The critical coupling of a confined well on the line

(a) A particle on the line is kept in |x| < 1, with ∂ψ/∂n = −4ψ at |x| = 1. It has H = p² − λv, with ħ = 1 and v = |x|²(1 − |x|). Enclose the coupling λ₁ above which it has a negative level.
(b) Enclose the coupling λ₁ above which it has a negative level among odd states. The rest is as in (a).

Bounds are rounded outwards (lower ones down, upper ones up), and β is rounded up. Gaps and percentages come from the rounded numbers as printed.

(a) The lowest state f is even, so work on 0 < x < 1. The wall sets f′(1) = −4f(1). Let G invert f ↦ −f″; here Gxⁿ = ((n + 6)/4 − xⁿ⁺²)/((n + 1)(n + 2)). Then 1/λ₁ is the top eigenvalue of the positive Birman–Schwinger operator K = Gv. The trace of K is (Gv)(0) = 1/6 − 9/80 = 13/240, so λ₁ ≥ 240/13 > 18.461.

For f > 0 and g = Kf, −g″ = vf, so Barta's inequality and the Rayleigh quotient of g give inf f/g ≤ λ₁ ≤ ∫vfg/∫vg². Integrals use ∫xⁿ = 1/(n + 1) with the weight.

With f = 1, vf = x² − x³ and g = (1/240)h, where h = 13 − 20x⁴ + 12x⁵.
  (13 − 20x⁴ + 12x⁵)(f/g − 147/8) = 9/8 + 735x⁴/2 − 441x⁵/2 = x⁴(735/2 − 441x/2) + 9/8 ≥ 0
  ∫vfh = 13/3 − 13/4 − 20/7 + 4 − 4/3 = 25/28
  ∫vh² = 169/3 − 169/4 − 520/7 + 104 − 104/3 + 400/11 − 220/3 + 48 − 72/7 = 9125/924
So λ₁ ≥ 147/8 = 18.375 and λ₁ ≤ 240·(25/28)/(9125/924) = 1584/73 < 21.699.

By the trace, K's other eigenvalues are at most 13/240 − 73/1584 ≤ 0.0081 = β. This f has ∫vf² = 1/3 − 1/4 = 1/12, and Temple's inequality for K gives λ₁ ≥ (∫vfg − β∫vf²)/(∫vg² − β∫vfg) = (5/1344 − 0.0081·(1/12))/(365/2128896 − 0.0081·(5/1344)) > 21.549.

So 21.549 ≤ λ₁ ≤ 21.699, a gap of 0.69% of λ₁ itself. Numerically (uncertified) λ₁ ≈ 21.6439. On the same scale the lower bounds 18.461, 18.375 and 21.549 miss it by 15%, 15% and 0.44%, and the upper by 0.25%.

(b) Writing ψ = xf(|x|) makes f a radial function in 3 dimensions, with ∇²f = f″ + 2f′/x and weight x². Below, x stands for |x|. The wall sets f′(1) = −5f(1). Let G invert f ↦ −∇²f; here Gxⁿ = ((n + 7)/5 − xⁿ⁺²)/((n + 2)(n + 3)). The trace of K is (Gv)(0) = 9/100 − 1/15 = 7/300, so λ₁ ≥ 300/7 > 42.85.

For f > 0 and g = Kf, −∇²g = vf, so Barta's inequality and the Rayleigh quotient of g give inf f/g ≤ λ₁ ≤ ∫vfg/∫vg². Integrals use ∫xⁿ = 1/(n + 3) with the weight.

With f = 1, vf = x² − x³ and g = (1/300)h, where h = 7 − 15x⁴ + 10x⁵.
  (7 − 15x⁴ + 10x⁵)(f/g − 214/5) = 2/5 + 642x⁴ − 428x⁵ = x⁴(642 − 428x) + 2/5 ≥ 0
  ∫vfh = 7/5 − 7/6 − 5/3 + 5/2 − 10/11 = 26/165
  ∫vh² = 49/5 − 49/6 − 70/3 + 35 − 140/11 + 225/13 − 75/2 + 80/3 − 25/4 = 6839/8580
So λ₁ ≥ 214/5 = 42.8 and λ₁ ≤ 300·(26/165)/(6839/8580) = 405600/6839 < 59.31.

By the trace, K's other eigenvalues are at most 7/300 − 6839/405600 ≤ 0.0065 = β. This f has ∫vf² = 1/5 − 1/6 = 1/30, and Temple's inequality for K gives λ₁ ≥ (∫vfg − β∫vf²)/(∫vg² − β∫vfg) = (13/24750 − 0.0065·(1/30))/(6839/772200000 − 0.0065·(13/24750)) > 56.70.

So 56.70 ≤ λ₁ ≤ 59.31, a gap of 4.4% of λ₁ itself. Numerically (uncertified) λ₁ ≈ 58.673. On the same scale the lower bounds 42.85, 42.80 and 56.70 miss it by 27%, 27% and 3.4%, and the upper by 1.1%.